Two electrons in a prolate quantum dot

Two electrons in a trap with frequencies 2, 2 and 1 have the relative Hamiltonian H = p² + ¼[4(x² + y²) + z²] + λ/r on ℝ³, in oscillator units, with λ = 9. E₁ ≤ E₂ ≤ … are its singlet levels that are odd in z, with angular momentum 1 about that axis.

Bounds, including ρ, are rounded outwards (lower ones down, upper ones up). Gaps come from the printed numbers.

At λ = 0, the levels (i + ½) + 2(j + 1), with i odd and j = 1, 3, …, begin with 5.5 at (1, 1), 7.5 at (3, 1), 9.5 at (1, 3), 9.5 at (5, 1), 11.5 at (3, 3), 11.5 at (7, 1) and 13.5 at (1, 5). The tangent 9/r ≥ 13.5/2.88 − 4.5r²/2.88³ takes 0.7535 off each squared trap frequency, leaving modes 0.4965 and 1.8018. So E₁ ≥ 9.035 from 4.6875 + 1.5 × 0.4965 + 2 × 1.8018 and E₂ ≥ 10.028 from 4.6875 + 3.5 × 0.4965 + 2 × 1.8018.

Trial functions are rᵏ Y(l, m = 1) exp(−0.35r²), with θ the angle from the z axis and |l| ≤ k ≤ D. H sends rᵏ to [l(l + 1) − k(k + 1)]rᵏ⁻² + λrᵏ⁻¹ + (1.4k + 2.1)rᵏ + (0.51 − 0.75 cos²θ)rᵏ⁺², and between l = 2, 4 and 6, cos²θ has diagonal 3/7, 37/77, 27/55 and couplings √(8/147) and √(280/4719).

Levels rise with λ, and if Eₙ₊₁ ≥ ρ, a state with mean η < ρ and variance σ² proves Eₙ ≥ η − σ²/(ρ − η). So start from E₇ ≥ 13.5, and raise λ while the Ritz value of E₆ (D = 28) stays under that.
λ | Ritz values just below η | η − σ²/(ρ − η) | from here on
5.25 | 9.58, 11.32, 11.72, 13.13 | 13.4365 − (9.3×10⁻⁹)/(13.5 − 13.4365) | E₆ ≥ 13.436
6 | 8.25, 9.86, 11.57, 12.01 | 13.3606 − (1.8×10⁻⁸)/(13.436 − 13.3606) | E₅ ≥ 13.36
9 | 9.43, 10.96, 12.56 | 13.1376 − (4.9×10⁻¹⁰)/(13.36 − 13.1376) | E₄ ≥ 13.137

At λ = 9, take ρ = 13.137. On the lowest three Ritz vectors, each negative eigenvalue μ of H − ρ against (H − ρ)² gives one of Lehmann's lower bounds ρ + 1/μ, from E₃ down. E₁'s gap is relative to its Coulomb shift 3.93.
D | functions | E₃ | E₂ | E₁ | σ² for E₁ | gap | time
4 | 4 | [10.21, 13.94] | [8.93, 12.21] | ≤ 9.639 | 0.63 | – | 7 ms
6 | 9 | [10.77, 13.25] | [9.39, 11.31] | ≤ 9.466 | 0.19 | – | 8 ms
8 | 16 | [11.08, 12.90] | [9.44, 11.04] | [8.58, 9.44] | 0.037 | 22% | 10 ms
12 | 36 | [12.30, 12.59] | [10.9543, 10.9629] | [9.42677, 9.42693] | 0.00050 | 0.0041% | 20 ms
16 | 64 | [12.5550, 12.5619] | [10.961329, 10.961410] | [9.42688470, 9.42688552] | 3.0×10⁻⁶ | 2.1×10⁻⁵% | 40 ms
24 | 144 | [12.56161265, 12.56161307] | [10.961399261, 10.961399264] | [9.426885357, 9.426885358] | 3.6×10⁻¹¹ | 2.5×10⁻⁸% | 0.11 s
For E₁ alone, ρ = 10.028 would have served too. E₁'s trial state has weights 0.6689, 0.2786, 0.0469, 0.0051, 0.0004 in l = 2, 4, 6, 8, 10, and under 0.0001 in each other l.